Casimir bounds for Mn₁₆ as a 16-site fragment of the face-centred cubic lattice

Sites 1, 3, 4, 6, 7, 8, 10, 13 are Mn⁴⁺ (s = 3/2); sites 2, 5, 9, 11, 12, 14, 15, 16 are Mn³⁺ (s = 2). H = Σ J Sᵢ·Sⱼ over 22 bonds (model values, cm⁻¹):
J = 60 on 1–2, 2–4, 2–8, 3–5, 5–6, 5–7, 7–9, 7–11, 8–12, 8–14, 10–11, 10–12, 11–13, 12–13
J = 40 on 3–7, 4–8
J = 20 on 9–11, 9–15, 11–15, 12–14, 12–16, 14–16
Bound E₀, the lowest of its 2.6×10¹⁰ energies, by splitting H into solvable pieces.

Bounds are rounded outwards (lower ones down, upper ones up). Gaps, the slack and its shares come from the printed numbers.

If H is a sum of pieces, E₀ is at least the sum of their lowest eigenvalues. S(A) sums the spins on the sites A, so S(A)² = Σ s(s+1) + 2Σ Sᵢ·Sⱼ. Two such spins of sizes a and b, coupled to c (written a ⊗ b → c), have S(A)·S(B) = [c(c+1) − a(a+1) − b(b+1)]/2. Images are under the 4 symmetries generated by (1 6)(2 5)(3 4)(7 8)(9 14)(11 12)(15 16) and (10 13).

Minimizing each bond, E₀ ≥ −14×60×(3/2)×(2 + 1) − 2×40×(3/2)×(3/2 + 1) − 6×20×2×(2 + 1) = −4800. That would need S₁₁·S(7,9,10,13,15) = −3×4.5 − 2×6 = −25.5, below its minimum −19.

A star is a site with some of its neighbours. A linear program shares the couplings among stars:
  20 S₁₁·S(7,9,10,13,15) ≥ −20×2×(17/2 + 1) = −380; likewise S₁₂·S(8,10,13,14,16)
  60 S₂·S(1,4,8) ≥ −60×2×(9/2 + 1) = −660; likewise S₅·S(3,6,7)
  40 S₇·S(3,9,11) ≥ −40×(3/2)×(11/2 + 1) = −390; likewise S₈·S(4,12,14)
  20 S₉·S(7,15) ≥ −20×2×(7/2 + 1) = −180; likewise S₁₄·S(8,16)
  40 S₁₀·S(11,12) ≥ −40×(3/2)×(4 + 1) = −300; likewise S₁₃·S(11,12)
Pairs in several pieces get their full J: 40 + 20 = 60 on 7–9, 7–11, 10–11 (and pairs equivalent by symmetry). So E₀ ≥ −2×380 − 2×660 − 2×390 − 2×180 − 2×300 = −3820. No weights do better: ⟨Sᵢ·Sⱼ⟩ = −4.5 on 1–2, 5–6; −3.5 on 2–4, 3–5, 7–11, 8–12; −3 on 2–8, 5–7, 7–9, 8–14; −3.25 on 3–7, 4–8; −4 on 9–11, 11–15, 12–14, 12–16; −6 on 9–15, 14–16; −3.75 on 10–11, 10–12, 11–13, 12–13 obeys all such inequalities at this energy. But it makes S(9,11,15)² = 18 + 2×(−2×4 − 6) = −10, below its minimum 0.

Adding triangles:
  20 S₂·S(1,4,8) ≥ −20×2×(9/2 + 1) = −220; likewise S₅·S(3,6,7)
  20 S(2,4,8)² ≥ 0; likewise S(3,5,7)²
  60 S₇·S(9,11) ≥ −60×(3/2)×(4 + 1) = −450; likewise S₈·S(12,14)
  10 S(9,11,15)² ≥ 0; likewise S(12,14,16)²
  60 S₁₀·S(11,12) ≥ −60×(3/2)×(4 + 1) = −450; likewise S₁₃·S(11,12)
  40 S₁·S₂ ≥ −40×(3/2)×(2 + 1) = −180; likewise S₅·S₆
Pairs in several pieces get their full J: 40 + 20 = 60 on 1–2, 2–4, 2–8 (and pairs equivalent by symmetry). Subtract the squares' s(s+1) terms, 100×6 + 80×3.75 = 900. So E₀ ≥ −2×220 − 2×450 − 2×450 − 2×180 − 900 = −3500. Bicliques such as S(7,15)·S(9,11) gain nothing.

S(A)², S(B)² and S(A)·S(B) commute, so mixed pieces are solvable too, bonded or not:
  −14.8 S(2,4)·S(8,12,14) + 12.3 S(2,4)² + 2.9 S(8,12,14)² is least at 1/2 ⊗ 1/2 → 1: −14.8×0.25 + 12.3×0.75 + 2.9×0.75 = 7.7 [2 images]
  54.2 S₇·S(3,5,9,11) + 7.4 S(3,5,9,11)² is least at 3/2 ⊗ 9/2 → 3: 54.2×(−8.25) + 7.4×24.75 = −264 [2 images]
  20.6 S₂·S(1,4,8) + 0.3 S(1,4,8)² is least at 2 ⊗ 9/2 → 5/2: 20.6×(−11) + 0.3×24.75 = −219.175 [2 images]
  60 S₁₀·S(11,12) ≥ −60×(3/2)×(4 + 1) = −450; likewise S₁₃·S(11,12)
  20 S₁₅·S(9,11) − 0.3 S(9,11)² is least at 2 ⊗ 4 → 2: 20×(−10) − 0.3×20 = −206 [2 images]
  39.4 S₁·S₂ ≥ −39.4×(3/2)×(2 + 1) = −177.3; likewise S₅·S₆
  −0.6 S₁·S₄ ≥ −0.6×(3/2)×(3/2) = −1.35; likewise S₃·S₆
  −0.6 S₁·S₈ ≥ −0.6×(3/2)×(3/2) = −1.35; likewise S₆·S₇
Pairs in several pieces get their full J: 39.4 + 20.6 = 60 on 1–2; 0.6 − 0.6 = 0 on 1–4, 1–8; 24.6 + 20.6 + 14.8 = 60 on 2–4; 54.2 + 20.6 − 14.8 = 60 on 2–8; 14.8 − 14.8 = 0 on 2–12, 2–14, 3–9, 3–11; 54.2 + 0.6 − 14.8 = 40 on 3–7; 54.2 + 5.8 = 60 on 7–9, 7–11; 14.8 + 5.8 − 0.6 = 20 on 9–11 (and pairs equivalent by symmetry). Subtract the squares' s(s+1) terms, 79.4×6 + 47×3.75 = 652.65. So E₀ ≥ 2×7.7 − 2×264 − 2×219.175 − 2×450 − 2×206 − 2×177.3 − 2×1.35 − 2×1.35 − 652.65 = −3275.6.

Any state's mean energy bounds E₀ from above. A collinear state with 2, 5, 9, 11, 12, 14 down frustrates 3–7, 4–8, 9–11, 12–14 and gives −14×180 − 4×80 + 2×80 + 2×90 = −2500. In a coupled state Sᵢ acts as gᵢS(A) (projection theorem), with g = 1 at first. Joining A to B adds the energy K times the product S(A)·S(B), where K = Σ J gᵢgⱼ over the bonds between them:
  Align S(1,4) to 3: g = 1/2.
  Align S(3,6) to 3: g = 1/2.
  Align S(7,15) to 7/2: g = 3/7 for s = 3/2 and 4/7 for s = 2.
  Align S(8,16) to 7/2: g = 3/7 for s = 3/2 and 4/7 for s = 2.
  Align S(10,13) to 3: g = 1/2.
  S(8,16) with S₁₄, 7/2 ⊗ 2 → 3/2: product (3.75 − 15.75 − 6)/2 = −9, K = 60×(3/7) + 20×(4/7) = 260/7, energy −2340/7; g scales by (15.75 − 9)/3.75 = 9/5 and −4/5.
  S(8,14,16) with S(10,13), 3/2 ⊗ 3 → 9/2: product (24.75 − 3.75 − 12)/2 = 4.5, K = 0, energy 0; g scales by (3.75 + 4.5)/24.75 = 1/3 and 2/3.
  S(8,10,13,14,16) with S₁₂, 9/2 ⊗ 2 → 5/2: product (8.75 − 24.75 − 6)/2 = −11, K = 60×(9/35) + 2×60×(1/3) + 20×(−4/15) + 20×(12/35) = 1196/21, energy −13156/21; g scales by (24.75 − 11)/8.75 = 11/7 and −4/7.
  S(7,15) with S₉, 7/2 ⊗ 2 → 3/2: product (3.75 − 15.75 − 6)/2 = −9, K = 60×(3/7) + 20×(4/7) = 260/7, energy −2340/7; g scales by (15.75 − 9)/3.75 = 9/5 and −4/5.
  S(1,4) with S₂, 3 ⊗ 2 → 1: product (2 − 12 − 6)/2 = −8, K = 2×60×(1/2) = 60, energy −480; g scales by (12 − 8)/2 = 2 and −1.
  S(7,9,15) with S(8,10,12,13,14,16), 3/2 ⊗ 5/2 → 4: product (20 − 3.75 − 8.75)/2 = 3.75, K = 0, energy 0; g scales by (3.75 + 3.75)/20 = 3/8 and 5/8.
  S(7,8,9,10,12…16) with S₁₁, 4 ⊗ 2 → 2: product (6 − 20 − 6)/2 = −10, K = 60×(81/280) + 20×(−3/10) + 2×60×(55/168) + 20×(27/70) = 817/14, energy −4085/7; g scales by (20 − 10)/6 = 5/3 and −2/3.
  S(3,6) with S(7…16), 3 ⊗ 2 → 5: product (30 − 12 − 6)/2 = 6, K = 40×(27/56)×(1/2) = 135/14, energy 405/7; g scales by (12 + 6)/30 = 3/5 and 2/5.
  S(3,6…16) with S₅, 5 ⊗ 2 → 3: product (12 − 30 − 6)/2 = −12, K = 2×60×(3/10) + 60×(27/140) = 333/7, energy −3996/7; g scales by (30 − 12)/12 = 3/2 and −1/2.
  S(1,2,4) with S(3,5…16), 1 ⊗ 3 → 4: product (20 − 2 − 12)/2 = 3, K = 60×(−1)×(99/392) + 40×(99/392) = −495/98, energy −1485/98.
So E₀ ≤ −2×2340/7 − 13156/21 − 480 − 4085/7 + 405/7 − 3996/7 − 1485/98 < −2886.7, with S = 4.

method | certified E₀ | relative gap to −3012.3
22 bonds | ≥ −4800.0 | 59%
+ 96 stars | ≥ −3820.0 | 27%
+ 6 triangles | ≥ −3500.0 | 16%
+ 3 bicliques | ≥ −3500.0 | 16%
16 pieces as above | ≥ −3275.6 | 8.7%
best mixed pieces found on pairs, ≤ 6 connected sites, stars or bicliques (0.7 s) | ≥ −3208.6 | 6.5%
SDP, ⟨O†O⟩ ≥ 0 for O linear in the spins (57 moments, <0.1 s) | ≥ −3926.1 | 30%
SDP, O quadratic (2991 moments, 10 s) | ≥ −3029.4 | 0.57%
collinear | ≤ −2500.0 | 17%
coupled | ≤ −2886.7 | 4.2%
matrix-product state (80 multiplets kept, S = 4, 3 s) | ≤ −3012.3 | 0

Uncertified ⟨Sᵢ·Sⱼ⟩, averaged over images, in the matrix-product state (coupled state in brackets): −3.82 (−3.80) on 1–2, −3.78 (−3.80) on 2–4, −2.78 (−1.54) on 2–8, 1.64 (1.10) on 3–7, −3.73 (−3.86) on 7–9, −3.12 (−2.86) on 7–11, 3.44 (2.97) on 9–11, −4.99 (−5.14) on 9–15, −3.59 (−3.47) on 10–11, −3.84 (−3.81) on 11–15. The last split's slack, −3012.3 + 3275.6 = 263.3, divides among its pieces by how far their means in that state (from unrounded correlations) exceed their minima:
piece | mean | minimum | share with images
−14.8 S(2,4)·S(8,12,14) + 12.3 S(2,4)² + 2.9 S(8,12,14)² | 41.7 | 7.7 | 26%
39.4 S₁·S₂ | −150.6 | −177.3 | 20%
20 S₁₅·S(9,11) − 0.3 S(9,11)² | −182 | −206 | 18%
60 S₁₀·S(11,12) | −431 | −450 | 14%
54.2 S₇·S(3,5,9,11) + 7.4 S(3,5,9,11)² | −248.6 | −264 | 12%
20.6 S₂·S(1,4,8) + 0.3 S(1,4,8)² | −207 | −219.175 | 9%
−0.6 S₁·S₈ | −1.1 | −1.35 | <0.5%
−0.6 S₁·S₄ | −1.3 | −1.35 | <0.5%
Rounding makes the shares total 99%.